Ising model on the layered tetragonal lattice, with J₁, J₂, J₄, W and h

The infinite layered tetragonal lattice consists of the integer points (x, y, z), with metric R² = 2x² + 2y² + 3z². Each site has a spin σ = ±1, and H = Σ J σᵢσⱼ + Σ W σᵢσⱼσₖ − Σ h σᵢ, counting each pair once, with couplings labelled by symmetry class. W acts on every image of the right triangle (0,0,0), (1,0,0), (0,1,0) (4 per site).

class | R² | example | pairs per site
1 | 2 | (0,0,0) to (1,0,0) | 2
2 | 3 | (0,0,0) to (0,0,1) | 1
4 | 5 | (0,0,0) to (1,0,1) | 4

Bound the ground-state energy per site, E₀, for (J₁, J₂, J₄, W, h) = (5, 3, 1, 1, 5), (4, −2, 1, 1, 29) and (3, 1, 1, 1, 16).

With spatial averages M = ⟨σ⟩, C = ⟨σᵢσⱼ⟩ and T = ⟨σᵢσⱼσₖ⟩, the energy per site is E = 2J₁C₁ + J₂C₂ + 4J₄C₄ + 4WT − hM. An inequality that holds in every state of a small cluster can be averaged over all the cluster's symmetry images. That makes it a linear constraint on these moments in any configuration, periodic or not. Below, a, b, c, … are the values on a cluster's sites, in order, and brackets give the classes of their pairs. Each step adds a constraint that the last optimum violates, and minimizes E again. The steps were picked from a wider search, with the final certificate known.

For (5, 3, 1, 1, 5), E = −5M + 10C₁ + 3C₂ + 4C₄ + 4T. Term by term, E ≥ −26 at the moments (M, C₁, C₂, C₄, T) = (1, −1, −1, −1, −1).
On the pair a (0,0,0), b (1,0,0) [in class 1], L₁ = ⟨(1−a)(1−b)⟩ = 1 − 2M + C₁ ≥ 0. It was −2 at the last optimum; now linear programming gives E ≥ −21 at (0, −1, −1, −1, −1).
On the right triangle a (0,0,0), b (1,0,0), c (0,0,1) [ab in class 1; ac in 2; bc in 4], ⟨(a+b+c)²⟩ = 3 + 2C₁ + 2C₂ + 2C₄ ≥ 1, as the sum is odd, so L₂ = 1 + C₁ + C₂ + C₄ ≥ 0. It was −2; now E ≥ −15 at (0, −1, 1, −1, −1).
On (0,0,0), (1,0,0), (0,1,0), add these lines, whose means follow the arrows:
  b + c → 2M
  ab + ac → 2C₁
  2abc → 2T
Over 2³ states the least sum is −2, so L₃ = 1 + M + C₁ + T ≥ 0. It was −1; now E ≥ −12 at (1/3, −1/3, 1/3, −1, −1).
On (0,0,0), (1,0,1) [in class 4], L₄ = ⟨(1−a)(1−b)⟩ = 1 − 2M + C₄ ≥ 0. It was −2/3; now E ≥ −34/3 at (1/3, −1/3, −1/3, −1/3, −1).
On the rectangle a (0,0,0), b (1,0,0), c (0,0,1), d (1,0,1) [ab, cd in 1; ac, bd in 2; ad, bc in 4], ⟨(a+b+c+d−1)²⟩ = 5 − 8M + 4C₁ + 4C₂ + 4C₄ ≥ 1, so L₅ = 1 − 2M + C₁ + C₂ + C₄ ≥ 0. It was −2/3; now E ≥ −11 at (0, −1, 1, −1, 0).
The certificate is E + 11 = (1/2)L₁ + 4L₃ + 4L₅ + (3/2)(1 + C₁) + (1 − C₂), in which no term is negative. From above, a search of periodic cells suggests σ = −1 only where x + y ≡ 0 mod 2 (2-site cell). Per cell 4 of 4, 0 of 2 and 8 of 8 pairs are antiparallel, which matches the optimum, so E₀ = −11.
Relative to the ordering energy (a uniformly random configuration’s energy minus this one’s), 11, the gap went 136%, 91%, 36%, 9.1%, 3.0%, 0, and dropping one constraint reopens it to 9.1% (L₁), 36% (L₃) or 3.0% (L₅). For general couplings the multipliers are (4W + h − 8J₄)/2 on L₁, 4W on L₃, 4J₄ on L₅, (4J₁ − 12W − h)/2 on (1 + C₁) and 4J₄ − J₂ on (1 − C₂). Varying h alone, the proof holds for 4 ≤ h ≤ 8.

For (4, −2, 1, 1, 29), E = −29M + 8C₁ − 2C₂ + 4C₄ + 4T. With L₁ to L₅, E ≥ −23 at (1, 1, 1, 1, −1).
On the sites of L₃, add:
  −(b + c) → −2M
  −(ab + ac) → −2C₁
  2abc → 2T
Over 2³ states the least sum is −2, so L₆ = 1 − M − C₁ + T ≥ 0. It was −2; now E ≥ −59/3 at (1/3, −1/3, 1, −1/3, −1).
On the square a (0,0,0), b (1,0,0), c (0,1,0), d (1,1,0), add:
  ab + ac + bd + cd → 4C₁
  2(abc + abd + acd + bcd) → 8T
Over 2⁴ states the least sum is −4, so L₇ = 1 + C₁ + 2T ≥ 0. It was −4/3; now E ≥ −37/2 at (1/2, 0, 1, 0, −1/2).
The certificate is E + 37/2 = (75/8)L₁ + 4L₄ + (9/4)L₆ + (7/8)L₇ + 2(1 − C₂). Take σ = −1 only at (0,0,0), with periods (0,0,1), (2,0,0), (0,2,0) (4-site cell). Per cell 4 of 8, 0 of 4 and 8 of 16 pairs are antiparallel, which matches the optimum, so E₀ = −37/2.
Relative to the ordering energy, 37/2, the gap went 24%, 6.3%, 0, and dropping one constraint reopens it to 89% (L₁), 24% (L₄), 24% (L₆) or 6.3% (L₇). As M = 1/2 − (3/8)L₁ − (1/4)L₆ + (1/8)L₇, any configuration within ε of E₀ has 1/2 − (1/9)ε ≤ M ≤ 1/2 + (1/7)ε.

For (3, 1, 1, 1, 16), E = −16M + 6C₁ + C₂ + 4C₄ + 4T. With L₁ to L₇, E ≥ −10 at (1/2, 0, 0, 0, −1/2).
The certificate is E + 10 = (15/4)L₁ + 3L₄ + L₅ + (1/2)L₆ + (7/4)L₇. Take σ = −1 only at (0,0,0), with periods (1,1,1), (1,−1,1), (−1,1,1) (4-site cell). Per cell 4 of 8, 2 of 4 and 8 of 16 pairs are antiparallel, which matches the optimum, so E₀ = −10.
Relative to the ordering energy, 10, dropping one constraint reopens the gap to 70% (L₁), 30% (L₄), 10% (L₅), 10% (L₆) or 23% (L₇). The simpler choice of σ = −1 only where x + y ≡ 0 mod 2 (2-site cell) has moments (0, −1, 1, −1, 0), so the certificate's nonzero term is L₆ = 2, and it lies (1/2)·2 = 1 above the lower bound.

The searches whose results were kept took 0.8 s.